Delsarte–Yudin bounds for 4 particles on the sphere S² with the attractive–repulsive power law r⁴ − 8r

N = 4 classical particles lie on the unit sphere in ℝ³, and r is the chord between two. The energy E sums r⁴ − 8r over all 6 pairs, and E₀ is its minimum. Particles may coincide.

Bounds, including those on the energy's second difference in N, are rounded outwards (lower ones down, upper ones up). Gaps and the slack on the trial come from the printed bounds.

Write r⁴ − 8r as f(t), with t = x·y = 1 − r²/2. The zonal polynomials of S² are P₁ = t, P₂ = (3t² − 1)/2, P₃ = (5t³ − 3t)/2, P₄ = (35t⁴ − 30t² + 3)/8, P₅ = (63t⁵ − 70t³ + 15t)/8, … By the addition theorem, each structure factor S_k = 1 + (1/2) Σ_pairs P_k(t) is a sum of squares. For h = Σ c_k P_k,
E = 8 c₀ − 2 h(1) + Σ_pairs (f − h) + 2 Σ_(k≥1) c_k S_k,
so E₀ ≥ 8 c₀ − 2 h(1) if h ≤ f and c₁, c₂, … ≥ 0. Numerically f = −5.33 − 1.60 P₁ + 4.19 P₂ + 0.711 P₃ + 0.416 P₄ + 0.274 P₅ + 0.194 P₆ + … The negative P₁ term rules out h = f.

Linear programs find h, and interval arithmetic proves h ≤ f. The dual optimum (uncertified) gives a particle w partners at each contact point t, and its first negative S_k shows the least degree worth trying next.
degree | t (w) with w ≥ 0.01 | f(t) | lower bound | next S_k ≤ −0.002 (k ≤ 30) | seconds
1 | 0.206 (3) | −7.56 | −45.36 | S₂ = −0.31 | 0.02
2 | 0.333 (3) | −7.46 | −44.76 | S₃ = −0.22 | 0.05
3 | 0.243 (2.5), 0.602 (0.52) | −7.551, −6.504 | −44.23 | – | 0.07

The best of 300 descents has, numerically, the point group C4v and the same distances around every particle. Its pairs lie at t = −0.090 (×2), 0.455 (×4), where f = −7.059, −7.164 (at the unrounded t). Its S_k start 1.8, 0.13, 0.24, 0.92, 1.2, 1.4. Its verified energy gives −44.23 ≤ E₀ ≤ −42.77. Random positions average −32.00, so the correlation energy (the amount that the upper bound saves) is 10.77. Relative to the correlation energy, the gap is 24% at degree 1, 18% at 2 and 14% at 3.

A short certificate is exactly
h = −6.172 + 2.38 P₂ + 1.22 P₃,
with h ≤ f proved on 14 subintervals. It has h(1) = −2.572 against f(1) = 0, so E₀ ≥ −44.24. Its slack on the trial is 1.47. From unrounded values, the S_k supply 83.6% of that, including S₂ (43.5%) and S₃ (40.1%). The table shares out the rest, assigning the trial's pairs to the nearest local minimum of f − h.
t | P₂, P₃ | f | h | pairs | share of slack
0.242 | −0.412, −0.328 | −7.552 | −7.553 | 2 | 15.3%
0.603 | 0.045, −0.356 | −6.498 | −6.499 | 4 | 1.1%

The same h gives E₀ ≥ −3.086N² + 1.286N for every N.
N | lower | upper
3 | −23.92 | −22.67
4 | −44.24 | −42.77
5 | −70.72 | −68.61
6 | −103.38 | −100.39
With the best bounds for 4, this puts E₀(5) − 2E₀(4) + E₀(3) between −9.1 and −2.8.